Traces of powers of H for a compass model in a field on a star with three arms

Each site has a spin ½ with Pauli matrices X, Y, Z, and a string is a product of these. From symmetries and four moments of the spectrum, bound the lowest eigenvalue E₀ of
  (a) H = −Y₁Y₂ + Z₁Z₃ − X₁X₄ − 2X₁ − X₂ − X₃ − X₄
  (b) H = 2Z₁Z₂ + 2X₁X₃ + 2Y₁Y₄ − Z₁ − 2Z₂ − 2Z₃ − 2Z₄

Bounds are rounded outwards (lower ones down, upper ones up). Percentages come from the rounded numbers as printed.

(a) Let τ be the trace divided by 16, which picks out the constant term. Then τ(H) = 0 and τ(H²) = 1 + 1 + 1 + 4 + 1 + 1 + 1 = 10. The commuting pairs give
  2(−Y₁Y₂)(−X₃) = 2Y₁Y₂X₃
  2(−Y₁Y₂)(−X₄) = 2Y₁Y₂X₄
  2(Z₁Z₃)(−X₂) = −2Z₁X₂Z₃
  2(Z₁Z₃)(−X₄) = −2Z₁Z₃X₄
  2(−X₁X₄)(−2X₁) = 4X₄
  2(−X₁X₄)(−X₂) = 2X₁X₂X₄
  2(−X₁X₄)(−X₃) = 2X₁X₃X₄
  2(−X₁X₄)(−X₄) = 2X₁
  2(−2X₁)(−X₂) = 4X₁X₂
  2(−2X₁)(−X₃) = 4X₁X₃
  2(−2X₁)(−X₄) = 4X₁X₄
  2(−X₂)(−X₃) = 2X₂X₃
  2(−X₂)(−X₄) = 2X₂X₄
  2(−X₃)(−X₄) = 2X₃X₄
so H² = 10 + 2Y₁Y₂X₃ + 2Y₁Y₂X₄ − 2Z₁X₂Z₃ − 2Z₁Z₃X₄ + 4X₄ + 2X₁X₂X₄ + 2X₁X₃X₄ + 2X₁ + 4X₁X₂ + 4X₁X₃ + 4X₁X₄ + 2X₂X₃ + 2X₂X₄ + 2X₃X₄. Pairing equal strings, τ(H³) = −4 − 2·2 − 4 = −12 and τ(H⁴) = 10² + 2² + 2² + 2² + 2² + 4² + 2² + 2² + 2² + 4² + 4² + 4² + 2² + 2² + 2² = 204.

By Samuelson's inequality, a value taken by a fraction w of a list is within √(variance·(1/w − 1)) of its mean. With w = 1/16, E₀ ≥ −√(10·15) = −5√6 ≥ −12.2475.

The same inequality holds for the spectrum of (H − 1/2)². For (H − a)², the mean is τ(H²) + a² and the variance is τ(H⁴) − τ(H²)² − 4aτ(H³) + 4a²τ(H²). Here the mean is 10 + 1/4 = 41/4 and the variance is 204 − 100 + 24 + 10 = 138. So (E₀ − 1/2)² ≤ 41/4 + √(138·15) = 41/4 + 3√230, and E₀ ≥ −6.9665.

The best mixed state proportional to (H − b)² has as its energy the lower root of τ(H²)x² − τ(H³)x − τ(H²)². From 10x² + 12x − 100 = 0, E₀ ≤ −3.8186. To do better, take these blocks side by side (unnormalized, with Z = 1 on ↑):
  3|↑↑↑⟩ + 4|↑↑↓⟩ + 4|↑↓↑⟩ + 5|↑↓↓⟩ + 5|↓↑↑⟩ + 4|↓↑↓⟩ + 4|↓↓↑⟩ + 3|↓↓↓⟩ on sites 1, 2 and 3, with ⟨X₁⟩ = 31/33, ⟨X₂⟩ = ⟨X₃⟩ = 32/33, ⟨Y₁Y₂⟩ = 8/33, ⟨Z₁Z₃⟩ = −8/33
  |↑⟩ + |↓⟩ on site 4, with ⟨X₄⟩ = 1
A term's mean is the product of its parts' means in the blocks. This gives ⟨H⟩ = −8/33 − 8/33 − 31/33 − 2·(31/33) − 32/33 − 32/33 − 1 = −206/33 ≤ −6.2424.

Hence −6.9665 ≤ E₀ ≤ −6.2424, a gap of 12% of the trial energy's depth below the spectrum's mean (at 0). Numerically (uncertified) E₀ ≈ −6.2426, so the lower bound has over 99% of the slack.

(b) Here τ(H²) = 4 + 4 + 4 + 1 + 4 + 4 + 4 = 25. The commuting pairs give
  2(2Z₁Z₂)(−Z₁) = −4Z₂
  2(2Z₁Z₂)(−2Z₂) = −8Z₁
  2(2Z₁Z₂)(−2Z₃) = −8Z₁Z₂Z₃
  2(2Z₁Z₂)(−2Z₄) = −8Z₁Z₂Z₄
  2(2X₁X₃)(−2Z₂) = −8X₁Z₂X₃
  2(2X₁X₃)(−2Z₄) = −8X₁X₃Z₄
  2(2Y₁Y₄)(−2Z₂) = −8Y₁Z₂Y₄
  2(2Y₁Y₄)(−2Z₃) = −8Y₁Z₃Y₄
  2(−Z₁)(−2Z₂) = 4Z₁Z₂
  2(−Z₁)(−2Z₃) = 4Z₁Z₃
  2(−Z₁)(−2Z₄) = 4Z₁Z₄
  2(−2Z₂)(−2Z₃) = 8Z₂Z₃
  2(−2Z₂)(−2Z₄) = 8Z₂Z₄
  2(−2Z₃)(−2Z₄) = 8Z₃Z₄
so H² = 25 − 4Z₂ − 8Z₁ − 8Z₁Z₂Z₃ − 8Z₁Z₂Z₄ − 8X₁Z₂X₃ − 8X₁X₃Z₄ − 8Y₁Z₂Y₄ − 8Y₁Z₃Y₄ + 4Z₁Z₂ + 4Z₁Z₃ + 4Z₁Z₄ + 8Z₂Z₃ + 8Z₂Z₄ + 8Z₃Z₄. Pairing equal strings, τ(H³) = 2·4 + 8 − 2·(−4) = 24 and τ(H⁴) = 25² + 4² + 8² + 8² + 8² + 8² + 8² + 8² + 8² + 4² + 4² + 4² + 8² + 8² + 8² = 1329.

With w = 1/16, E₀ ≥ −√(25·15) = −5√15 ≥ −19.3650.

The same inequality holds for the spectrum of (H − 2)². Here the mean is 25 + 4 = 29 and the variance is 1329 − 625 − 192 + 400 = 912. So (E₀ − 2)² ≤ 29 + √(912·15) = 29 + 12√95, and E₀ ≥ −10.0815.

From 25x² − 24x − 625 = 0, E₀ ≤ −4.5429. To do better, start from the state with Z₁ = −1, Z₂ = Z₃ = Z₄ = 1. With c = cos θ and s = sin θ, U = exp(iθG/2) has U†PU = cP + i·sPG if P anticommutes with G. Apply U in turn for
  G = Y₁X₄, c₁ = 4/5, s₁ = −3/5
  G = X₁Y₃, c₂ = 15/17, s₂ = 8/17
Only products of the fixed strings have nonzero means in the starting state, so ⟨Z₁Z₂⟩ = ⟨Z₁⟩ = −c₁c₂ = −12/17, ⟨X₁X₃⟩ = −s₂ = −8/17, ⟨Y₁Y₄⟩ = s₁c₂ = −9/17, ⟨Z₂⟩ = 1, ⟨Z₃⟩ = c₂ = 15/17, ⟨Z₄⟩ = c₁ = 4/5. This gives ⟨H⟩ = 2·(−12/17) + 2·(−8/17) + 2·(−9/17) + 12/17 − 2 − 2·(15/17) − 2·(4/5) = −686/85 ≤ −8.0705.

Hence −10.0815 ≤ E₀ ≤ −8.0705, a gap of 25% of the trial energy's depth below the spectrum's mean (at 0). Numerically E₀ ≈ −8.1231, so the lower bound has 97% of the slack.